A sum of squares for the Ising model in a tilted field on an infinite chain with bonds up to third neighbours

Each site has a spin ½ with Pauli matrices X, Y, Z, and a string is a product of these. H is the sum of h over all shifts of the site numbers. Enclose the ground-state energy per site, e₀, for
  (a) h = −2Z₁Z₂ − 4Z₁Z₃ − 2Z₁Z₄ − 3X₁ − Z₁
  (b) h = −Z₁Z₂ − Z₁Z₃ − 2Z₁Z₄ − 4X₁ − Z₁
  (c) h = 2Z₁Z₂ + 2Z₁Z₃ + 2Z₁Z₄ − 5X₁ − 2Z₁

Bounds are rounded outwards (lower ones down, upper ones up). Unless stated otherwise, percentages come from the rounded numbers as printed.

(a) Giving each term its own lowest eigenvalue, e₀ ≥ −12. The aim is to write the energy as a constant plus squares A†A, whose means cannot be negative. H is unchanged by shifts. Average the ground state over them, and write ≃ between operators that then have equal means. In A†A, two strings with real coefficients leave a cross term only if they commute, and a relative factor i reverses that. Take
  A₁ = 4 − 4Z₁Z₃ − X₃ + iY₁Z₃
    A₁†A₁ = 34 − 32Z₁Z₃ − 8X₃ − 8X₁ − 2Y₁Y₃ ≃ 34 − 32Z₁Z₃ − 16X₁ − 2Y₁Y₃
  A₂ = 4 − 4Z₁Z₂ + iY₁Z₂
    A₂†A₂ = 33 − 32Z₁Z₂ − 8X₁
  A₃ = 3 − 4Z₁Z₄ + Z₁ + 2iZ₁Y₂ − 2iY₂Z₄ + iZ₁Y₄
    A₃†A₃ = 35 − 32Z₁Z₄ + 6Z₁ − 8Z₄ − 8X₄ + 4Y₂Y₄ ≃ 35 − 32Z₁Z₄ − 2Z₁ − 8X₁ + 4Y₁Y₃
Let W = 2A₁†A₁ + A₂†A₂ + A₃†A₃, and compare it with the energy term by term:
operator | coefficient in W | in 16h
Z₁Z₂ | −32 | −32
Z₁Z₃ | 2·(−32) = −64 | −64
Z₁Z₄ | −32 | −32
X₁ | 2·(−16) − 8 − 8 = −48 | −48
Z₁ | −2 | −16
Y₁Y₃ | 2·(−2) + 4 = 0 | 0
1 | 2·34 + 33 + 35 = 136 | 0
So 16h ≃ W − 136 − 14Z₁. As ⟨W⟩ ≥ 0 and no string's mean exceeds 1 in size, e₀ ≥ (−136 − 14)/16 = −75/8 = −9.375.

For an upper bound, take the state (unnormalized, with Z = 1 on ↑), repeated every two sites:
  7|↑↑⟩ + |↑↓⟩ + |↓↑⟩ on sites 1 and 2, with ⟨X₁⟩ = ⟨X₂⟩ = 14/51, ⟨Z₁⟩ = ⟨Z₂⟩ = 49/51, ⟨Z₁Z₂⟩ = 47/51
A term's mean is the product of its parts' means in the blocks. The terms of h and of its shift by 1 give e₀ ≤ [−2·(47/51) − 4·(49/51)·(49/51) − 2·(49/51)·(49/51) − 3·(14/51) − 49/51 − 2·(49/51)·(49/51) − 4·(49/51)·(49/51) − 2·(49/51)·(49/51) − 3·(14/51) − 49/51]/2 ≤ −9.1676.

Hence −9.375 ≤ e₀ ≤ −9.1676, a gap of 2.3% of the trial energy's depth below the spectrum's mean (at 0). A ring of 12 sites gives −9.265 (uncertified). Of the unrounded lower bound's slack in that ring, in shares rounded to add up, the squares in turn hold 20%, 33%, 34%, and the leftover terms 13%.

(b) Term by term, e₀ ≥ −9. Average as before. Take
  A₁ = 12 − 2Z₁Z₂ − 2Z₁Z₃ − 3Z₁Z₄ − 6X₁ − 3Z₁
    A₁² = 206 − 48Z₁Z₂ − 48Z₁Z₃ − 72Z₁Z₄ − 144X₁ − 72Z₁ + 8Z₂Z₃ + 12Z₂Z₄ + 12Z₂ + 12Z₃Z₄ + 12Z₃ + 18Z₄ ≃ 206 − 28Z₁Z₂ − 36Z₁Z₃ − 72Z₁Z₄ − 144X₁ − 30Z₁
Let W = A₁²:
operator | in W | in 36h
Z₁Z₂ | −28 | −36
Z₁Z₃ | −36 | −36
Z₁Z₄ | −72 | −72
X₁ | −144 | −144
Z₁ | −30 | −36
1 | 206 | 0
So 36h ≃ W − 206 − 8Z₁Z₂ − 6Z₁. Thus e₀ ≥ (−206 − 8 − 6)/36 = −55/9 ≥ −6.1112.

For an upper bound, take these blocks side by side, repeated every two sites:
  4|↑⟩ + |↓⟩ on site 1, with ⟨X₁⟩ = 8/17, ⟨Z₁⟩ = 15/17
  4|↑⟩ + |↓⟩ on site 2, with ⟨X₂⟩ = 8/17, ⟨Z₂⟩ = 15/17
The terms of h and of its shift by 1 give e₀ ≤ [−(15/17)·(15/17) − (15/17)·(15/17) − 2·(15/17)·(15/17) − 4·(8/17) − 15/17 − (15/17)·(15/17) − (15/17)·(15/17) − 2·(15/17)·(15/17) − 4·(8/17) − 15/17]/2 = −1699/289 ≤ −5.8788.

Hence −6.1112 ≤ e₀ ≤ −5.8788, a gap of 4.0% of the trial energy's depth below the spectrum's mean (at 0). A ring of 12 sites gives −5.892.

(c) Term by term, e₀ ≥ −13. Average as before. Take
  A₁ = 9 + 4Z₁Z₄ + 3Z₂Z₄ + 2Z₃Z₄ − 9X₄ − 2Z₄
    A₁² = 195 + 72Z₁Z₄ + 54Z₂Z₄ + 36Z₃Z₄ − 162X₄ − 36Z₄ + 24Z₁Z₂ + 16Z₁Z₃ − 16Z₁ + 12Z₂Z₃ − 12Z₂ − 8Z₃ ≃ 195 + 72Z₁Z₄ + 70Z₁Z₃ + 72Z₁Z₂ − 162X₁ − 72Z₁
Let W = A₁²:
operator | in W | in 36h
Z₁Z₂ | 72 | 72
Z₁Z₃ | 70 | 72
Z₁Z₄ | 72 | 72
X₁ | −162 | −180
Z₁ | −72 | −72
1 | 195 | 0
So 36h ≃ W − 195 + 2Z₁Z₃ − 18X₁. Thus e₀ ≥ (−195 − 2 − 18)/36 = −215/36 ≥ −5.9723.

For an upper bound, take the state, repeated every two sites:
  4|↑↑⟩ + 4|↑↓⟩ + 4|↓↑⟩ + 3|↓↓⟩ on sites 1 and 2, with ⟨X₁⟩ = ⟨X₂⟩ = 56/57, ⟨Z₁⟩ = ⟨Z₂⟩ = 7/57, ⟨Z₁Z₂⟩ = −7/57
The terms of h and of its shift by 1 give e₀ ≤ [2·(−7/57) + 2·(7/57)·(7/57) + 2·(7/57)·(7/57) − 5·(56/57) − 2·(7/57) + 2·(7/57)·(7/57) + 2·(7/57)·(7/57) + 2·(7/57)·(7/57) − 5·(56/57) − 2·(7/57)]/2 ≤ −5.2052.

Hence −5.9723 ≤ e₀ ≤ −5.2052, a gap of 15% of the trial energy's depth below the spectrum's mean (at 0). A ring of 12 sites gives −5.511.